Closing an energy window from both sides: one Ge–Ge σ bond and two Ge–H σ bonds of digermane with its Ge1–Ge2 bond stretched to 2.65 Å

Digermane (Ge₂H₆, SMILES [GeH3][GeH3], with its heavy atoms numbered from the left), with its Ge1–Ge2 bond stretched from 2.36 to 2.65 Å. Bond lengths in Å: Ge1–H4, Ge2–H6 1.50. We keep 6 electrons in 6 localized RHF/def2-SVP orbitals, and freeze the other 64. Filled in the mean field: 1 = σ(Ge1–H4), 2 = σ(Ge2–H6), 3 = σ(Ge1–Ge2). Empty: 4 = σ*(Ge1–Ge2), 5 = σ*(Ge1–H4), 6 = σ*(Ge2–H6).

H = Σ h_pq E_pq + ½ Σ (pq|rs)(E_pq E_rs − δ_qr E_ps), where E_pq = a_p†a_q + b_p†b_q, and a and b annihilate up and down electrons. Our bounds are for this finite model, defined by these rounded integrals, with h_pq = h_qp, (pq|rs) = (qp|rs) = (rs|pq) and all others zero. Repulsion integrals under 10 were replaced by their mean field. All energies are in millihartree.
h11 = −1877, h22 = −1877, h33 = −1907, h44 = −1428, h55 = −1253, h66 = −1253, h12 = 12, h13 = −76, h14 = −63, h15 = −9, h16 = 4, h23 = −76, h24 = 63, h25 = 4, h26 = −9, h35 = −66, h36 = −66, h45 = −54, h46 = 54, h56 = 47
(11|11) = 571, (11|22) = 130, (11|33) = 247, (11|44) = 248, (11|55) = 481, (11|66) = 144, (22|22) = 571, (22|33) = 247, (22|44) = 248, (22|55) = 144, (22|66) = 481, (33|33) = 440, (33|44) = 355, (33|55) = 266, (33|66) = 266, (44|44) = 323, (44|55) = 258, (44|66) = 258, (55|55) = 451, (55|66) = 154, (66|66) = 451
(14|14) = 13, (15|15) = 113, (24|24) = 13, (26|26) = 113, (34|34) = 76, (35|35) = 15, (36|36) = 15, (45|45) = 15, (46|46) = 15
(11|13) = 11, (11|14) = −13, (11|15) = −90, (11|16) = 16, (11|24) = −14, (11|25) = −10, (11|26) = 14, (11|34) = 57, (11|35) = 33, (11|45) = 21, (22|14) = 14, (22|15) = 14, (22|16) = −10, (22|23) = 11, (22|24) = 13, (22|25) = 16, (22|26) = −90, (22|34) = −57, (22|36) = 33, (22|46) = −21, (33|14) = 24, (33|15) = 36, (33|24) = −24, (33|26) = 36, (44|14) = 14, (44|15) = 30, (44|24) = −14, (44|26) = 30, (55|15) = −70, (55|16) = 11, (55|24) = −15, (55|26) = 13, (55|34) = 59, (55|35) = 20, (55|45) = 12, (66|14) = 15, (66|15) = 13, (66|25) = 11, (66|26) = −70, (66|34) = −59, (66|36) = 20, (66|46) = −12
(14|15) = 12, (15|34) = 11, (24|26) = −12, (26|34) = −11, (35|45) = 13, (36|46) = −13

We want a narrow window on the energy E of the lowest singlet. Is the lower bound or the trial state more at fault? The variational 2-RDM (two-electron reduced density matrix) lower bound, or bootstrap, is a semidefinite program. Its unknowns are the one- and two-body moments (expectation values), and it minimizes ⟨H⟩ under conditions that the true state meets. The moments that it finds, the minimizer, need not be those of any state. They can be taken real, and averaged over spin rotations. We start with the sum rules ⟨N⟩ = 6, ⟨E_pq N⟩ = 6⟨E_pq⟩ and ⟨S²⟩ = 0, and with ⟨O†O⟩ ≥ 0 for every O that removes two electrons (the P condition), adds two (Q) or moves one (G). At each step we try further conditions, going on to larger ones, up to a limit, if none gains much. We shortlist them by their results, and from that list keep the cheapest that gains at least nine tenths as much as the best. We then try some larger trial states, and take the smallest that would gain more than that condition did. As if full CI were out of reach, we allow at most 148 coefficients.

For orbital 1, say, α1 = a1†a1, β1 = b1†b1, α1′ = 1 − α1, n1 = E11, and m1 = 2 − n1. A configuration lists the number of electrons in each orbital. The upper bound comes from a cheap configuration-interaction (CI) trial state, here CI in the configurations 222000, 022020, 202002 and 220200, at −7271.318. Its main configurations, with their weights rounded down, are 222000 97.5%, 220200 0.82%, 022020 0.78%, 202002 0.78%. We start from the minimizer's likeliest configuration, and add others, now and later, in order of their gains in perturbation theory. Numbers are computed in floating point unless they are called proved. Proved bounds are rounded outwards. Unproved energies and gains can be off by 1 in their last digit, as we round them so that they add up. Working uses the printed numbers, an expectation value given without working uses the unrounded moments, and a 0 may be a small number rounded.

Step 1. P, Q and G give −7275.222, which leaves a gap of 3.904. We show a few of the moments, rounded, in units of 10⁻⁵. We mostly pick ones that differ a lot from the trial state's, or that a test below depends on.
moment | meaning | trial state | minimizer
m1m3 | holes in σ(Ge1–H4) times holes in σ(Ge1–Ge2) | 0 | 1018
m1n5 | holes in σ(Ge1–H4) times electrons in σ*(Ge1–H4) | 3153 | 3732
m1n6 | holes in σ(Ge1–H4) times electrons in σ*(Ge2–H6) | 0 | 2136
n5n6 | electrons in σ*(Ge1–H4) times electrons in σ*(Ge2–H6) | 0 | 2175
E31² | a pair from σ(Ge1–H4) to σ(Ge1–Ge2) | 0 | 802
E51² | a pair from σ(Ge1–H4) to σ*(Ge1–H4) | −17542 | −18603
E62² | a pair from σ(Ge2–H6) to σ*(Ge2–H6) | −17542 | −18603
Against the trial state, the minimizer changes the terms of H that move no electrons by +6.27. Among the others, it saves most on moving a pair from σ(Ge1–H4) to σ*(Ge1–H4) (−1.20), then a pair from σ(Ge2–H6) to σ*(Ge2–H6) (−1.20), then a pair from σ(Ge1–Ge2) to σ*(Ge1–Ge2) (−1.01).
With K = n4 + n5 + n6 electrons excited, ⟨K(K − 1)⟩/⟨K⟩ would be 1 for double excitations alone. It is 1.00 in the trial state and 2.35 in the minimizer, whose excitations come in larger bunches.

Erdahl's T1 condition is ⟨O†O + OO†⟩ ≥ 0 for any sum O of products of three annihilators. The three-body terms cancel. T2 is like T1, but for products of a creator followed by two annihilators. The negative eigenvalues of the whole T1 matrix, over spin orbitals, add up to −9037 in those units, with most weight on products of the orbitals 134 (6%), 234 (6%), 345 (6%) and 346 (6%). Those of T2 add up to −46186, led by 5†16 (4%), 6†25 (4%), 5†15 (3%) and 6†26 (3%).

To find the numbered tests, we scan thousands of simple inequalities at the minimizer, and pick a few that it breaks, favouring short ones with a large estimated gain.

(1) This tests the amplitude for moving a pair from σ(Ge1–H4) to σ(Ge1–Ge2) with the T1 operators u = a1b1a5 and v = a3b3a5, writing (u,v) for ⟨u†v + vu†⟩.
(u,u) = ⟨α1β1α5 + α1′β1′α5′⟩ = ⟨α5 + α1′β1′ − α1′α5 − β1′α5⟩ = 945 + 955 − 932 − 934 = 34
(v,v) = ⟨α3β3α5 + α3′β3′α5′⟩ = ⟨α5 + α3′β3′ − α3′α5 − β3′α5⟩ = 945 + 1026 − 259 − 256 = 1456
(u,v) = ⟨a3†b3†b1a1⟩ = 401
For O = 5u − v, (O,O) = 25(34) + 1456 − 10(401) = −1704, which is impossible. The trial state gives 1618.

(2) This tests the amplitude for moving a pair from σ(Ge1–H4) to σ(Ge1–Ge2) with the T2 operators u = b3†a1a5, v = b5†a4a5 and w = b1†a3a5.
(u,u) = ⟨α1β3′α5 + α1′β3α5′⟩ = ⟨α1′ − α1′β3′ − α1′α5 + β3′α5⟩ = 976 − 260 − 932 + 256 = 40
(v,v) = ⟨α4α5β5′ + α4′α5′β5⟩ = ⟨β5 + α4α5 − α4β5 − α5β5⟩ = 945 + 238 − 254 − 924 = 5
(w,w) = ⟨β1′α3α5 + β1α3′α5′⟩ = ⟨α3′ − β1′α3′ + β1′α5 − α3′α5⟩ = 1052 − 260 + 934 − 259 = 1467
(u,v) = ⟨−a1†b5†b3a4⟩ = 5
(u,w) = ⟨−a3†b3†b1a1⟩ = −401
(v,w) = ⟨−a3†b5†b1a4⟩ = −298
For O = 3u + 3v + w, (O,O) = 9(40) + 9(5) + 1467 + 18(5) + 6(−401) + 6(−298) = −2232, which is impossible. The trial state gives 1618. Mixing in 2232/3850 ≈ 58% of the trial state would repair it, so alone it can close at most that much of the gap.

T2′ extends T2 by letting each of its two squares add its own single annihilators, on any of the same orbitals, to O. Braces limit O to some orbitals. Three sets in braces give the orbitals for each of O's three factors. Doublet or quartet limits O to that spin. We can ask that a few orbitals have a positive reduced density matrix, with only the electron numbers and spins that the other orbitals can complete. Its higher moments are new unknowns, shared with any other condition on those orbitals.
A condition's cost is its number of Lagrange multipliers: one for an equation or inequality, and r(r + 1)/2 for each spin block with r rows, which makes 2034 for P, Q and G. Its least eigenvalue is that of its matrix at the current minimizer, in the moments' units, with a row for each distinct product of operators. Its gain is the rise in the bound when we add it and solve again. A density matrix has a row for each allowed state. Higher moments are chosen to make the least eigenvalue as large as possible, even where kept conditions share them.
To search for good orbitals for a type of condition, we estimate the gains of many choices, solve with up to three of the most promising, and list the best. Other candidates may just take the orbitals of a numbered test. In all we solve with 21 conditions, and list 9.
condition | cost | least eigenvalue | gain
(2) alone | 1 | – | 0.156
(1) with any coefficients | 3 | −70 | 0.123
T1 on {5}{1,3}{1,3} | 11 | −80 | 0.135
quartet T2 on {2,4,6} | 45 | −81 | 0.075
T1 on {4,6}{4,6}{2,3,6} | 58 | −166 | 0.234
density matrix of {1,3,5} | 105 | −13 | 0.298
T1 on {2,3,4,6} | 220 | −182 | 0.377
T1 on {1,3}{1,4,5,6}{3,4,5,6} | 573 | −214 | 0.584
T2′ on {1,3,4,5}†{1}{3,4,5} | 606 | −129 | 0.258
We keep T1 on {1,3}{1,4,5,6}{3,4,5,6}, and the gap falls to 3.320.

We can also lower the upper bound. The trial state has 4 coefficients, one for each spin-adapted configuration, and we try some with more.
trial state | coefficients | fall in energy
the same CI with 022110 and 202101 added | 6 | 0.800
CI with a fixed number of electrons in each group of orbitals (2 in {1,5}, 2 in {2,6}, 2 in {3,4}) | 37 | 1.023
CISD (up to two electrons moved from 222000) | 55 | 2.279
multireference CISD (up to two electrons moved from 222000, 220200 or 022020) | 112 | 2.803
We move to the same CI with 022110 and 202101 added, at −7272.118, and the gap falls to 2.520.

Step 2.
moment | meaning | trial state | minimizer
m1m2 | holes in σ(Ge1–H4) times holes in σ(Ge2–H6) | 0 | 1553
m2n5 | holes in σ(Ge2–H6) times electrons in σ*(Ge1–H4) | 0 | 1513
m2n6 | holes in σ(Ge2–H6) times electrons in σ*(Ge2–H6) | 3273 | 3670
E43² | a pair from σ(Ge1–Ge2) to σ*(Ge1–Ge2) | −17962 | −19311
E64² | a pair from σ*(Ge1–Ge2) to σ*(Ge2–H6) | 0 | 593
⟨K(K − 1)⟩/⟨K⟩ is 1.72, against 1.00 in the trial state.

The negative eigenvalues of T1 add up to −2759, led by 346 (8%), 125 (8%), 234 (8%) and 256 (8%). Those of T2 add up to −14694, led by 6†26 (5%), 2†34 (4%), 5†15 (4%) and 3†26 (3%).

(3) This tests the amplitude for moving two electrons from σ(Ge2–H6) and σ*(Ge1–Ge2) to σ(Ge1–Ge2) and σ*(Ge2–H6) with the T2 operators u = b2†a2a3, v = b4†a2a6 and w = b6†a2a4.
(u,u) = ⟨α2β2′α3 + α2′β2α3′⟩ = ⟨β2′ − α2′β2′ + α2′α3′ − β2′α3′⟩ = 975 − 939 + 127 − 148 = 15
(v,v) = ⟨α2β4′α6 + α2′β4α6′⟩ = ⟨α6 + α2′β4 − α2′α6 − β4α6⟩ = 936 + 184 − 918 − 151 = 51
(w,w) = ⟨α2α4β6′ + α2′α4′β6⟩ = ⟨α4 − α2′α4 + α2′β6 − α4β6⟩ = 1110 − 190 + 917 − 151 = 1686
(u,v) = ⟨−a6†b2†b4a3⟩ = −11
(u,w) = ⟨−a3†b6†b2a4⟩ = 232
(v,w) = ⟨−a6†b6†b4a4⟩ = −297
For O = 4u − 3v − w, (O,O) = 16(15) + 9(51) + 1686 − 24(−11) − 8(232) + 6(−297) = −989, which is impossible. The trial state gives 1645.

(4) This tests the amplitude for moving a pair from σ*(Ge1–Ge2) to σ*(Ge2–H6) with the T1 operators u = a2a6b6, v = b3a4a6 and w = a2a4b4.
(u,u) = ⟨α2α6β6 + α2′α6′β6′⟩ = ⟨α2′ − α2′α6 − α2′β6 + α6β6⟩ = 975 − 918 − 917 + 904 = 44
(v,v) = ⟨β3α4α6 + β3′α4′α6′⟩ = ⟨β3′ − β3′α4 − β3′α6 + α4α6⟩ = 1032 − 992 − 135 + 137 = 42
(w,w) = ⟨α2α4β4 + α2′α4′β4′⟩ = ⟨α2′ − α2′α4 − α2′β4 + α4β4⟩ = 975 − 190 − 184 + 1053 = 1654
(u,v) = ⟨a2†b6†b3a4⟩ = 11
(u,w) = ⟨a6†b6†b4a4⟩ = 297
(v,w) = ⟨−a6†b3†b4a2⟩ = 232
For O = 4u + 3v − w, (O,O) = 16(44) + 9(42) + 1654 + 24(11) − 8(297) − 6(232) = −768, which is impossible. The trial state gives 1629.

We solve with 26 conditions, and list 9. From a long list like this one we also drop some at random, but never the best of all.
condition | cost | least eigenvalue | gain
T1 on {2,3}{4,6}{4,6} | 39 | −60 | 0.055
density matrix of {2,3,6} | 105 | −3.9 | 0.138
T2 on {2,4,6}†{2}{3,4,6} | 216 | −43 | 0.055
T1 on {2,3,4,6} | 220 | −79 | 0.190
T1 on {2,3,4}{1,2,4,6}{1,3,4,6} | 796 | −90 | 0.241
density matrix of {2,3,4,6} | 860 | −4.1 | 0.267
T1 on {2,3,4,5,6} | 875 | −95 | 0.265
all of T1 | 2695 | −123 | 0.381
T2′ on {1,2,3,4}†{2,3,6}{1,2,4,6} | 4761 | −401 | 0.273
We keep all of T1, and the gap falls to 2.139.

trial state | coefficients | fall in energy
the same CI with 121110, 211101, 002022, 020220, 200202, 202200, 022200, 220020 and 220002 added | 17 | 1.414
CI with a fixed number of electrons in each group of orbitals (2 in {1,5}, 2 in {2,6}, 2 in {3,4}) | 37 | 0.223
CISD (up to two electrons moved from 222000) | 55 | 1.479
multireference CISD (up to two electrons moved from 222000 or 220200) | 85 | 1.810
We move to the same CI with 121110, 211101, 002022, 020220, 200202, 202200, 022200, 220020 and 220002 added, at −7273.532, and the gap falls to 0.725.

Step 3. The unit is now 10⁻⁴.
moment | meaning | trial state | minimizer
m1m2 | holes in σ(Ge1–H4) times holes in σ(Ge2–H6) | 3 | 134
m1n6 | holes in σ(Ge1–H4) times electrons in σ*(Ge2–H6) | 3 | 133
m2n5 | holes in σ(Ge2–H6) times electrons in σ*(Ge1–H4) | 3 | 133
E31 | an electron from σ(Ge1–H4) to σ(Ge1–Ge2) | −1 | 33
E43² | a pair from σ(Ge1–Ge2) to σ*(Ge1–Ge2) | −1848 | −1913
Against the trial state, the minimizer changes the terms of H that move no electrons by +2.18. Among the others, it saves most on moving a pair from σ(Ge1–Ge2) to σ*(Ge1–Ge2) (−0.50), then an electron from σ(Ge1–H4) to σ(Ge1–Ge2) (−0.48), then an electron from σ(Ge2–H6) to σ(Ge1–Ge2) (−0.48).
⟨K(K − 1)⟩/⟨K⟩ is 1.52, against 1.03 in the trial state.

The whole T1 matrix has hardly any negative part. The negative eigenvalues of T2 add up to −260, led by 5†15 (15%), 6†26 (15%), 5†55 (8%) and 6†66 (8%).

Three-positivity is ⟨O†O⟩ ≥ 0 for every O with terms of degree one and three, with the three-body moments as new unknowns.
We solve with 13 conditions, and list 8.
condition | cost | least eigenvalue | gain
three-positivity on {1,2,5} | 1094 | −36 | 0.028
density matrices of {1,2,4,5} and {1,2,4,6} | 1720 | −1.0 | 0.049
T2′ on {1,2,4,5} | 2928 | −40 | 0.027
quartet T2 | 4095 | −0.68 | 0.009
T2′ on {1,2,3,4}†{2,3,6}{1,2,4,6} | 4761 | −24 | 0.034
T2 on {1,3,4,5,6}†{1,2,3,4,6}{1,2,3,4,6} | 9150 | −10 | 0.043
all of T2 | 27531 | −33 | 0.108
all of T2′ | 30201 | −51 | 0.108
We keep all of T2, and the gap falls to 0.617.

trial state | coefficients | fall in energy
the same CI with 211200 and 121200 added | 19 | 0.224
the same CI with 211200, 121200, 121020 and 211002 added | 21 | 0.390
CISD (up to two electrons moved from 222000) | 55 | 0.065
CI with at most two singly occupied orbitals | 110 | 0.122
We move to the same CI with 211200 and 121200 added, at −7273.756, and the gap falls to 0.393.

We stop here, as the conditions have grown too costly.

These three additions cost 30799. Leaving out each addition in turn would lose 0.000, 0.000 and 0.108. So all of T1, for one, could now be dropped. For comparison, with the last trial state, P, Q and G would leave 0.501 with all of T1 at a cost of 2695, or 0.393 with all of T2′ at a cost of 30201.

For the conditions that we kept, the Lagrange multipliers write H as a constant plus terms with nonnegative expectation values (a sum-of-squares certificate, too long to print). Rounding them and the trial state, checking in exact arithmetic and rounding the result outwards proves −7274.149 ≤ E ≤ −7273.755.
Evaluating the certificate in the trial state shows where the remaining gap is, rounded so as to add up: 0.003 in P, 0.001 in G, 0.013 in all of T1 and 0.376 in all of T2. The other conditions have under 0.001 each. Full CI, which is affordable here, gives −7274.146, so 0.390 of the gap is the trial state's own error.